Anticommuting sets for the XY model on a graph of six sites and seven bonds

Each site has a spin ½ with Pauli matrices X, Y, Z, and a string is a product of these. Enclose the lowest eigenvalue E₀ of
  (a) H = X₁X₂ + 2X₁X₃ + X₂X₃ + X₂X₄ + 2X₃X₅ + X₄X₅ + 2X₄X₆ + 4Y₁Y₂ + Y₁Y₃ + 4Y₂Y₃ + Y₂Y₄ + Y₃Y₅ + Y₄Y₅ + Y₄Y₆
  (b) H = −3X₁X₂ − 2X₁X₃ − 3X₂X₃ − 3X₂X₄ − 2X₃X₅ − 3X₄X₅ − 3X₄X₆ − 2Y₁Y₂ − 2Y₁Y₃ − 2Y₂Y₃ − 2Y₂Y₄ − 2Y₃Y₅ − 4Y₄Y₅ − 4Y₄Y₆

Bounds are rounded outwards (lower ones down, upper ones up). Percentages come from the rounded numbers as printed.

(a) Giving each term its own lowest eigenvalue, E₀ ≥ −23. These terms anticommute:
  X₁X₂ with Y₁Y₃, Y₂Y₃, Y₂Y₄
  X₁X₃ with Y₁Y₂, Y₂Y₃, Y₃Y₅
  X₂X₃ with Y₁Y₂, Y₁Y₃, Y₂Y₄, Y₃Y₅
  X₂X₄ with Y₁Y₂, Y₂Y₃, Y₄Y₅, Y₄Y₆
  X₃X₅ with Y₁Y₃, Y₂Y₃, Y₄Y₅
  X₄X₅ with Y₂Y₄, Y₃Y₅, Y₄Y₆
  X₄X₆ with Y₂Y₄, Y₄Y₅
A sum Σ aP of mutually anticommuting strings squares to Σ a², so it is at least −√(Σ a²). Splitting the terms into such groups,
  X₁X₂ + Y₁Y₃ ≥ −√(1 + 1) = −√2
  4Y₁Y₂ + 2X₁X₃ ≥ −√(16 + 4) = −2√5
  X₂X₃ + Y₂Y₄ ≥ −√(1 + 1) = −√2
  4Y₂Y₃ + 2X₃X₅ ≥ −√(16 + 4) = −2√5
  X₂X₄ + Y₄Y₆ ≥ −√(1 + 1) = −√2
  X₄X₅ + Y₃Y₅ ≥ −√(1 + 1) = −√2
  Y₄Y₅ + 2X₄X₆ ≥ −√(1 + 4) = −√5
and E₀ ≥ −4√2 − 5√5 ≥ −16.8372.

Putting a = ⟨P⟩ gives Σ⟨P⟩² ≤ 1 on any such set. These inequalities can be added with weights, even where the sets overlap. The weighted sets
  8 × {X₁X₃, Y₁Y₂}
  4 × {X₂X₃, Y₁Y₂}
  3 × {X₁X₂, Y₁Y₃}
  1 × {X₁X₂, Y₂Y₃}
  2 × {X₂X₄, Y₂Y₃}
  8 × {X₃X₅, Y₂Y₃}
  3 × {X₄X₅, Y₃Y₅}
  3 × {X₄X₆, Y₂Y₄}
  3 × {X₄X₆, Y₄Y₅}
  2 × {X₂X₄, Y₄Y₆}
  1 × {X₄X₅, Y₄Y₆}
add up to 4⟨X₁X₂⟩² + 8⟨X₁X₃⟩² + 4⟨X₂X₃⟩² + 4⟨X₂X₄⟩² + 8⟨X₃X₅⟩² + 4⟨X₄X₅⟩² + 6⟨X₄X₆⟩² + 12⟨Y₁Y₂⟩² + 3⟨Y₁Y₃⟩² + 11⟨Y₂Y₃⟩² + 3⟨Y₂Y₄⟩² + 3⟨Y₃Y₅⟩² + 3⟨Y₄Y₅⟩² + 3⟨Y₄Y₆⟩² ≤ 38. By Cauchy–Schwarz, with each squared coupling divided by its coefficient in that sum,
  ⟨H⟩² ≤ 38·(1/4 + 4/8 + 1/4 + 1/4 + 4/8 + 1/4 + 4/6 + 16/12 + 1/3 + 16/11 + 1/3 + 1/3 + 1/3 + 1/3) = 8930/33,
so E₀ ≥ −16.4502.

For an upper bound, start from the uniform mixture with Y₁Y₂ = Y₂Y₃ = Y₃Y₅ = X₄X₆ = Y₄Y₆ = −1. With c = cos θ and s = sin θ, U = exp(iθG/2) has U†PU = cP + i·sPG if P anticommutes with G. Apply U in turn for
  G = Z₄Y₅X₆, c₁ = 21/29, s₁ = −20/29
  G = Y₂Z₃X₅, c₂ = 15/17, s₂ = 8/17
  G = Z₁Y₂X₃, c₃ = 40/41, s₃ = 9/41
  G = Z₄X₅Y₆, c₄ = 12/13, s₄ = 5/13
Only products of the fixed strings have nonzero means in the starting state, so ⟨X₁X₂⟩ = ⟨X₂X₃⟩ = ⟨X₂X₄⟩ = 0, ⟨X₁X₃⟩ = −s₃ = −9/41, ⟨X₃X₅⟩ = −s₂ = −8/17, ⟨X₄X₅⟩ = −s₄ = −5/13, ⟨X₄X₆⟩ = −c₁ = −21/29, ⟨Y₁Y₂⟩ = −c₃ = −40/41, ⟨Y₁Y₃⟩ = c₂ = 15/17, ⟨Y₂Y₃⟩ = −c₂c₃ = −600/697, ⟨Y₂Y₄⟩ = s₁c₄ = −240/377, ⟨Y₃Y₅⟩ = −c₃c₄ = −480/533, ⟨Y₄Y₅⟩ = s₁c₂ = −300/493, ⟨Y₄Y₆⟩ = −c₄ = −12/13. This gives ⟨H⟩ = 2·(−9/41) + 2·(−8/17) − 5/13 + 2·(−21/29) + 4·(−40/41) + 15/17 + 4·(−600/697) − 240/377 − 480/533 − 300/493 − 12/13 ≤ −12.7452.

Hence −16.4502 ≤ E₀ ≤ −12.7452, a gap of 29% of the trial energy's depth below the spectrum's mean (at 0). Numerically (uncertified) E₀ ≈ −13.2020, so the lower bound has 88% of the slack. In the numerical ground state the sets have Σ⟨P⟩² ≈ 0.97, 0.96, 0.91, 0.90, 0.60, 0.96, 0.97, 0.94, 0.92, 0.88, 0.98. Equality in the bound would need, among other things, ⟨Y₁Y₃⟩ ≈ −0.77, ⟨X₁X₃⟩ ≈ −0.58 and ⟨X₂X₃⟩ ≈ −0.58, where that state has 0.78, −0.11 and −0.03.

(b) Term by term, E₀ ≥ −37. Grouping the terms,
  −3X₁X₂ − 2Y₁Y₃ ≥ −√(9 + 4) = −√13
  −2Y₁Y₂ − 2X₁X₃ ≥ −√(4 + 4) = −2√2
  −3X₂X₃ − 2Y₂Y₄ ≥ −√(9 + 4) = −√13
  −2Y₂Y₃ − 2X₃X₅ ≥ −√(4 + 4) = −2√2
  −3X₂X₄ − 4Y₄Y₆ ≥ −√(9 + 16) = −5
  −3X₄X₅ − 2Y₃Y₅ ≥ −√(9 + 4) = −√13
  −4Y₄Y₅ − 3X₄X₆ ≥ −√(16 + 9) = −5
and E₀ ≥ −10 − 4√2 − 3√13 ≥ −26.4736.

The weighted sets
  4 × {X₁X₃, Y₁Y₂}
  1 × {X₂X₃, Y₁Y₂}
  4 × {X₁X₂, Y₁Y₃}
  1 × {X₂X₃, Y₁Y₃}
  3 × {X₁X₂, Y₂Y₃}
  5 × {X₂X₃, Y₂Y₄}
  2 × {X₃X₅, Y₂Y₃}
  1 × {X₁X₃, Y₃Y₅}
  4 × {X₄X₅, Y₃Y₅}
  3 × {X₃X₅, Y₄Y₅}
  7 × {X₄X₆, Y₄Y₅}
  7 × {X₂X₄, Y₄Y₆}
  3 × {X₄X₅, Y₄Y₆}
add up to 7⟨X₁X₂⟩² + 5⟨X₁X₃⟩² + 7⟨X₂X₃⟩² + 7⟨X₂X₄⟩² + 5⟨X₃X₅⟩² + 7⟨X₄X₅⟩² + 7⟨X₄X₆⟩² + 5⟨Y₁Y₂⟩² + 5⟨Y₁Y₃⟩² + 5⟨Y₂Y₃⟩² + 5⟨Y₂Y₄⟩² + 5⟨Y₃Y₅⟩² + 10⟨Y₄Y₅⟩² + 10⟨Y₄Y₆⟩² ≤ 45. By Cauchy–Schwarz,
  ⟨H⟩² ≤ 45·(9/7 + 4/5 + 9/7 + 9/7 + 4/5 + 9/7 + 9/7 + 4/5 + 4/5 + 4/5 + 4/5 + 4/5 + 16/10 + 16/10) = 4797/7,
so E₀ ≥ −26.1780.

For an upper bound, take these blocks side by side (unnormalized, with Z = 1 on ↑):
  |↑↑↑⟩ + 2|↑↑↓⟩ + 2|↑↓↑⟩ + 2|↑↓↓⟩ + 2|↓↑↑⟩ + 2|↓↑↓⟩ + 2|↓↓↑⟩ + |↓↓↓⟩ on sites 1, 2 and 3, with ⟨X₂⟩ = ⟨X₃⟩ = ⟨X₁X₂⟩ = ⟨X₁X₃⟩ = ⟨X₂X₃⟩ = 12/13, ⟨Y₂⟩ = ⟨Y₃⟩ = 0, ⟨Y₁Y₂⟩ = ⟨Y₁Y₃⟩ = ⟨Y₂Y₃⟩ = 4/13
  |↑↑↑⟩ + 4|↑↑↓⟩ + 4|↑↓↑⟩ + 5|↑↓↓⟩ + 5|↓↑↑⟩ + 4|↓↑↓⟩ + 4|↓↓↑⟩ + |↓↓↓⟩ on sites 4, 5 and 6, with ⟨X₄⟩ = 21/29, ⟨Y₄⟩ = ⟨Y₅⟩ = 0, ⟨X₅⟩ = ⟨X₄X₅⟩ = ⟨X₄X₆⟩ = 24/29, ⟨Y₄Y₅⟩ = ⟨Y₄Y₆⟩ = 16/29
A term's mean is the product of its parts' means in the blocks. This gives ⟨H⟩ = −3·(12/13) − 2·(12/13) − 3·(12/13) − 3·(12/13)·(21/29) − 2·(12/13)·(24/29) − 3·(24/29) − 3·(24/29) − 2·(4/13) − 2·(4/13) − 2·(4/13) − 4·(16/29) − 4·(16/29) = −8348/377 ≤ −22.1432.

Hence −26.1780 ≤ E₀ ≤ −22.1432, a gap of 18% of the trial energy's depth below the spectrum's mean (at 0). Numerically E₀ ≈ −23.7225, so the lower bound has 61% of the slack. In the ground state the sets have Σ⟨P⟩² ≈ 0.89, 0.86, 0.91, 0.78, 0.87, 0.68, 0.71, 0.87, 0.71, 0.85, 0.94, 0.84, 0.93. Equality in the bound would need, among other things, ⟨X₂X₄⟩ ≈ 0.74, ⟨Y₂Y₄⟩ ≈ 0.69 and ⟨Y₂Y₃⟩ ≈ 0.69, where that state has 0.53, 0.43 and 0.50.